How a potential on C polarizes the rest of chlorocarbene

Chlorocarbene, HCCl, lies in the yz plane, with z pointing from C to Cl and H on the +y side. It has C–H = 1.12 Å, C–Cl = 1.71 Å and ∠HCCl = 102°. Ĥ is the Coulomb Hamiltonian of 12 electrons (12 more are frozen) in 9 orbitals: 6a′² 7a′² 8a′² 9a′² 2a″² 10a′² of Hartree–Fock (RHF) in cc-pVDZ, and the 3 virtual combinations closest to the STO-3G space. Its rounded integrals define a finite-basis problem, not the continuum one. Energies are in Eh, with totals counted from E(RHF) = −497.827 Eh. The Fock levels are 6a′ −1.174 (76% on Cl), 7a′ −0.846 (46% on C), 8a′ −0.602 (48% on Cl), 9a′ −0.515 (70% on Cl), 2a″ −0.508 (91% on Cl), 10a′ −0.386 (60% on C), 3a″ 0.135 (91% on C), 11a′ 0.370 (61% on C) and 12a′ 0.564 (53% on H). Percentages are uncertified weights of orbitals on atoms and, below, of vectors in excitations i → a of the RHF determinant (only the largest are listed).

ψ is the lowest of 1316 ¹A′ states (in Cs), with energy E₀. Let O_b be the number of valence electrons on atom b, in Löwdin-orthogonalized projections of the valence STO-3G functions. Adding −εO_a to Ĥ, where a is C, changes ⟨O_b⟩ by εR_b to first order. Bound R_b, first when b is H. Bounds are rounded outwards. Widths are taken from the printed bounds; other table entries, intermediate steps and diagnostics use unrounded values.

As an exception, the self-response's ratio to the uncoupled one comes from the printed numbers. Its range is rounded outwards.

R_b = 2⟨f|K⁻¹|g⟩, where K = Ĥ − E₀, and f and g are the parts of O_aψ and O_bψ orthogonal to ψ. An untimed diagonalization, then verified, supplies ψ and the gap in K ⪰ Δ for each symmetry in which f has a part:
symmetry | states | lowest state | Δ | f consists of | ‖f‖ | ‖g‖ | ⟨f, g⟩
¹A′ | 1315 | 63% 10a′² → 3a″² | 0.289 | 21% 7a′ → 12a′ and 15% 6a′ → 11a′ | 0.9091 | 0.6359 | −0.3657

For any x and y, with residuals r = f − Kx and s = g − Ky, J = ⟨f, y⟩ + ⟨x, s⟩ is off by ⟨r|K⁻¹|s⟩. As ‖2K⁻¹ − 1/Δ‖ ≤ 1/Δ, R_b lies in 2J + (⟨r, s⟩ ± ‖r‖‖s‖)/Δ (Barnsley–Robinson). With x = y = 0 this is (−0.3657 ± 0.9091×0.6359)/0.289 ≈ [−3.27, 0.74]. Taking x = f/ω, with f's mean excitation energy ω = 0.968, and y likewise, gives −0.6773 + (−0.006670 ± 0.2455×0.1249)/0.289 ≈ [−0.81, −0.59]. Later rows make J stationary in larger spaces: the span of O_cψ over all atoms c, or excitations of the determinant. Widths are relative to the uncertified R_b = −0.671.
x and y | dimension | ms | 2J | centre shift | ± | R_b | relative width | R_a
x = y = 0 | 0 | 6 | 0 | −1.265 | 2 | [−3.27, 0.74] | 598% | [0.00, 5.72]
x ∝ f, y ∝ g | 1 | 12 | −0.677 | −0.023 | 0.106 | [−0.81, −0.59] | 33% | [1.70, 2.13]
span of all O_cψ | 2 | 11 | −0.67 | −0.011 | 0.099 | [−0.79, −0.58] | 31% | [1.72, 2.15]
singles | 11 | 22 | −0.597 | −0.292 | 0.601 | [−1.49, −0.28] | 180% | [1.53, 3.98]
up to doubles | 105 | 23 | −0.588 | −0.312 | 0.471 | [−1.38, −0.42] | 143% | [1.68, 3.37]
up to triples | 395 | 26 | −0.6666 | −0.0268 | 0.0483 | [−0.742, −0.645] | 14% | [1.89, 2.19]
up to quadruples | 890 | 70 | −0.6698 | −0.0076 | 0.0099 | [−0.688, −0.667] | 3.1% | [1.917, 1.963]
up to quintuples | 1215 | 120 | −0.671114 | −0.00035 | 0.0004 | [−0.67187, −0.67106] | 0.12% | [1.9212, 1.9250]

2J is no bound off the diagonal: it is too high in the row 'singles' and too low in 'x ∝ f, y ∝ g'. The 2 vectors made from the correlated ψ give an interval 4.6 times narrower than the 105 excitations of the determinant.

For all atoms, beside the uncertified sum over uncoupled RHF orbitals:
b | bonds from C | ⟨f, g⟩ | uncoupled | x ∝ f, y ∝ g | span of all O_cψ | up to quintuples | first of all the trial spaces to fix the sign
C | 0 | 0.8264 | 2.161 | [1.70, 2.13] | [1.72, 2.15] | [1.9212, 1.9250] | x ∝ f, y ∝ g
Cl | 1 | −0.4607 | −1.378 | [−1.47, −1.01] | [−1.48, −1.02] | [−1.2532, −1.2501] | x ∝ f, y ∝ g
H | 1 | −0.3657 | −0.783 | [−0.81, −0.59] | [−0.79, −0.58] | [−0.67187, −0.67106] | x ∝ f, y ∝ g

The signs provably alternate with the number of bonds. By the best bounds on R_a, the self-response is 0.88 to 0.90 times the uncoupled one.